Glauber dynamics of the Ising ferromagnet in a field on the square lattice with diagonals

Every site of the square lattice with diagonals (each site has 4 axial bonds and 4 diagonal bonds) has a spin + or −. A configuration's weight has a factor 5/4 per bond with equal spins and 5 per +. At rate 1 each site is redrawn given the rest. Bound the generator's least nonzero decay rate Δ, for all large periodic systems whose sides are multiples of 6 cells.

All bounds and ranges are rounded outwards (lower limits down, upper ones up). The percentage width comes from the printed bounds.

Dobrushin's bound. A one-site difference between two coupled copies heals at rate 1. It spreads to a neighbour no faster than its influence, the total variation by which it changes that neighbour's law. So Δ ≥ 1 − Σ influence. Throughout, outside neighbours are treated as independent, even if shared or adjacent, which only adds cases. A site's law, as one neighbour (the partner) changes, with one row for each value of its odds:
other neighbours | odds +:− without the partner | P(+) if the partner is +, − | influence (decimals rounded up)
axial bond:
axial +++, diagonal ++++ | 390625:16384 | 1953125/2018661, 78125/82221 | 0.0174
axial +++, diagonal +++− | 15625:1024 | 78125/82221, 3125/3381 | 0.0260
axial +++, diagonal ++−− | 625:64 | 3125/3381, 125/141 | 0.0378
axial +++, diagonal +−−− | 25:4 | 125/141, 5/6 | 5/94
axial +++, diagonal −−−− | 4:1 | 5/6, 16/21 | 1/14
axial ++−, diagonal −−−− | 64:25 | 16/21, 256/381 | 80/889
axial +−−, diagonal −−−− | 1024:625 | 256/381, 4096/7221 | 0.1047
axial −−−, diagonal −−−− | 16384:15625 | 4096/7221, 65536/143661 | 0.1111
diagonal bond:
axial ++++, diagonal +++ | 390625:16384 | 1953125/2018661, 78125/82221 | 0.0174
axial ++++, diagonal ++− | 15625:1024 | 78125/82221, 3125/3381 | 0.0260
axial ++++, diagonal +−− | 625:64 | 3125/3381, 125/141 | 0.0378
axial ++++, diagonal −−− | 25:4 | 125/141, 5/6 | 5/94
axial +++−, diagonal −−− | 4:1 | 5/6, 16/21 | 1/14
axial ++−−, diagonal −−− | 64:25 | 16/21, 256/381 | 80/889
axial +−−−, diagonal −−− | 1024:625 | 256/381, 4096/7221 | 0.1047
axial −−−−, diagonal −−− | 16384:15625 | 4096/7221, 65536/143661 | 0.1111
With the largest influences rounded up, 1 − (4·0.1111 + 4·0.1111) gives Δ ≥ 0.1112.

Pairs. Minus the generator is a sum H of projectors hₓ = 1 − (conditional average over site x), which commute unless adjacent, so H² ≥ H + Σ{h,h′} over bonds. Also {h,h′} ≥ −c(h + h′), with c the two sites' maximal correlation given the rest. The largest distinct values:
bond | their odds without each other | joint weights | c²
axial | 16384:15625, 16384:15625 | [[268435456,204800000], [204800000,244140625]] | 0.01233
diagonal | 16384:15625, 16384:15625 | [[268435456,204800000], [204800000,244140625]] | 0.01233
So the largest c on each bond equals the largest influence, and this gains nothing on Dobrushin.

The coefficient of h may depend on the other sites, which h leaves alone. An exact check shows {h,h′} + ah + a′h′ ≥ 0 with these a, listed by the site's odds without its partner, for partner +, −:
axial bond: 390625:16384 → 0.04, −0.02; 15625:1024 → 0.05, −0.03; 16384:15625 → 1.59, 0.04; 625:64 → 0.06, −0.03; 1024:625 → 0.44, −0.18; 25:4 → 0.08, −0.05; 64:25 → 0.21, −0.1; 4:1 → 0.12, −0.06
diagonal bond: 390625:16384 → 0.04, −0.02; 15625:1024 → 0.05, −0.03; 16384:15625 → 1.59, 0.04; 625:64 → 0.06, −0.03; 1024:625 → 0.44, −0.18; 25:4 → 0.08, −0.05; 64:25 → 0.21, −0.1; 4:1 → 0.12, −0.06
Over its bonds, a site's a add up, for example, to −0.03 + 3·0.08 − 2·0.03 + 2·0.08 = 0.31 amid axial +++−, diagonal ++−−; −2·0.03 + 2·0.08 − 0.03 + 3·0.08 = 0.31 amid axial ++−−, diagonal +++−; −2·0.05 + 2·0.12 − 2·0.05 + 2·0.12 = 0.28 amid axial ++−−, diagonal ++−−; 4·0.08 − 3·0.03 + 0.08 = 0.31 amid axial ++++, diagonal +−−−; −0.05 + 3·0.12 − 3·0.05 + 0.12 = 0.28 amid axial +++−, diagonal +−−−; 4·0.12 − 4·0.05 = 0.28 amid axial ++++, diagonal −−−−; −3·0.03 + 0.08 + 4·0.08 = 0.31 amid axial +−−−, diagonal ++++; −4·0.06 + 3·0.21 − 0.06 = 0.33 amid axial −−−−, diagonal +++−. The largest possible sum is 0.33, so Δ ≥ 0.67.

Clusters. A semidefinite program shares the products in H² among the bonds and the connected sets of k sites, so that each set's Σb{h,h′} + Σah is ≥ 0 for every boundary. Then Δ ≥ 1 − Σa, summed over the sets that contain a site.
k | shapes | boundary cases | Δ ≥ (each a constant) | Δ ≥ (each a depends on the neighbours) | unknowns in the latter | seconds
2 | 2 | 72 | 0.1116 | 0.730 | 32 | 0.04
3 | 4 | 1220 | 0.140 | 0.764 | 224 | 2
Without the positive products of non-neighbours, k = 3 gives 0.753.

Upper bound. Δ ≤ ⟨H²⟩/⟨H⟩ for any test function. Take Σεₓuₓ, with u = 1, −1 on +, − and ε of one sign. With dₓ = hₓuₓ, the ratio is 1 + 2Σ_bonds Re(ε*ε′)⟨dd′⟩/Σ_sites |ε|²⟨d²⟩. Each average lies between its extremes over all boundary conditions of a surrounding patch:
patch | ⟨d²⟩ | ⟨dd′⟩ axial | ⟨dd′⟩ diagonal | Δ ≤
14 sites (0.07 s) | 0.145 to 0.208 | −0.00703 to −0.00295 | −0.00699 to −0.0029 | 0.888
20 sites (0.8 s) | 0.146 to 0.167 | −0.00444 to −0.00298 | −0.00459 to −0.00292 | 0.859
Per cell, the last is 1 + (−4·0.00298 − 4·0.00292)/(0.167). So 0.764 ≤ Δ ≤ 0.859, a width of 11% of the upper bound.